Barta's bound for the XXZ model on an 8-site fragment of the face-centred cubic lattice

For 8 spins 1/2, H = Σ (−SᵢˣSⱼˣ − SᵢʸSⱼʸ − 0.5 SᵢᶻSⱼᶻ) over 13 bonds: 1–3, 2–4, 3–4, 3–5, 3–6, 4–5, 4–6, 5–6, 5–7, 5–8, 6–7, 6–8, 7–8. Bound the lowest energy E with total Sᶻ = 0, and the step from E to the lowest energy with Sᶻ = 1.

Bounds are rounded outwards (lower ones down, upper ones up) unless marked “about”, and the stars' minima are rounded down. Errors and the step's range come from the printed bounds.

Every exchange element is −1/2, though the graph has odd loops, so E ≥ min Hψ/ψ for any ψ > 0 on the 70 configurations with 4 spins down. If a counts antiparallel bonds, ψ = 1 has Hψ/ψ = −1.625 − 0.25a. As a is at most 10 and averages 13×2×4×4/(8×7) = 52/7, −4.125 ≤ E ≤ −3.482.

Take ψ = tᵃ with t = 1.07. Exchanging an antiparallel bond's spins adds −½t^(the change in a) to the diagonal energy. The worst configuration at each a:
a | configurations | down spins of the worst | Hψ/ψ
10 | 2 | {1,2,5,6} | 0.875 − ½(2t⁻¹ + 4t⁻² + 4t⁻³) ≥ −3.440
9 | 12 | {2,3,5,7} | 0.625 − ½(4 + 4t⁻¹ + t⁻²) ≥ −3.681
8 | 16 | {1,2,5,7} | 0.375 − ½(t² + 2t + 2 + 2t⁻¹ + t⁻²) ≥ −3.639
7 | 28 | {1,3,5,7} | 0.125 − ½(t² + 2t + 4) ≥ −3.518
6 | 10 | {3,4,5,6} | −0.125 − ½(2t³ + 4t²) ≥ −3.640
4 | 2 | {1,2,3,4} | −0.625 − ½(4t³) ≥ −3.076
So E ≥ −3.681. Raising t worsens the row a = 6, and lowering it a = 9. Numerically, those values of a hold 11% and 24% of the true state's weight.

For comparison, a star of d bonds with Sᶻ = m has its lowest level at −Δ/4 − ½√((d+1)²/4 + (Δ² − 1)m²) if |m| ≤ (d − 1)/2, where Δ = −0.5 is the zz coupling. Its polarized states, at Δd/4, lie higher. H is half the sum of the stars of 1, 3, 4 and 5 bonds around every site, with the minima 0.125 − 2/4, 0.125 − 4/4, 0.125 − ½√(2.5² − 0.75×0.5²) and 0.125 − 6/4, so E ≥ ½(−2×0.375 − 2×0.875 − 2×1.107 − 2×1.375) = −3.732.

The eigenvector certifies −3.51970 ≤ E ≤ −3.51969. Barta's and Rayleigh's bounds, each optimized, with parameters counted after symmetry and errors relative to that upper end:
  tᵃ (1 parameter): −3.671 (4.3%) and −3.5130 (0.19%)
  a factor per bond (6 parameters): −3.544 (0.69%) and −3.51892 (0.022%)
  + pairs at distance 2 (7 parameters): −3.532 (0.35%) and −3.51966 (<0.001%)
  + all pairs (7 parameters): −3.532 (0.35%) and −3.51966 (<0.001%)
Rayleigh's best t is about 1.093, and at its unrounded value Barta's bound is about −3.8.

With 3 spins down, such functions give [−3.4341, −3.42892]. So by them alone the step lies between −3.4341 + 3.51966 = 0.08556 and −3.42892 + 3.532 = 0.10308. That sector's eigenvector certifies [−3.42894, −3.42893], and the two eigenvectors narrow the difference to [0.09075, 0.09077].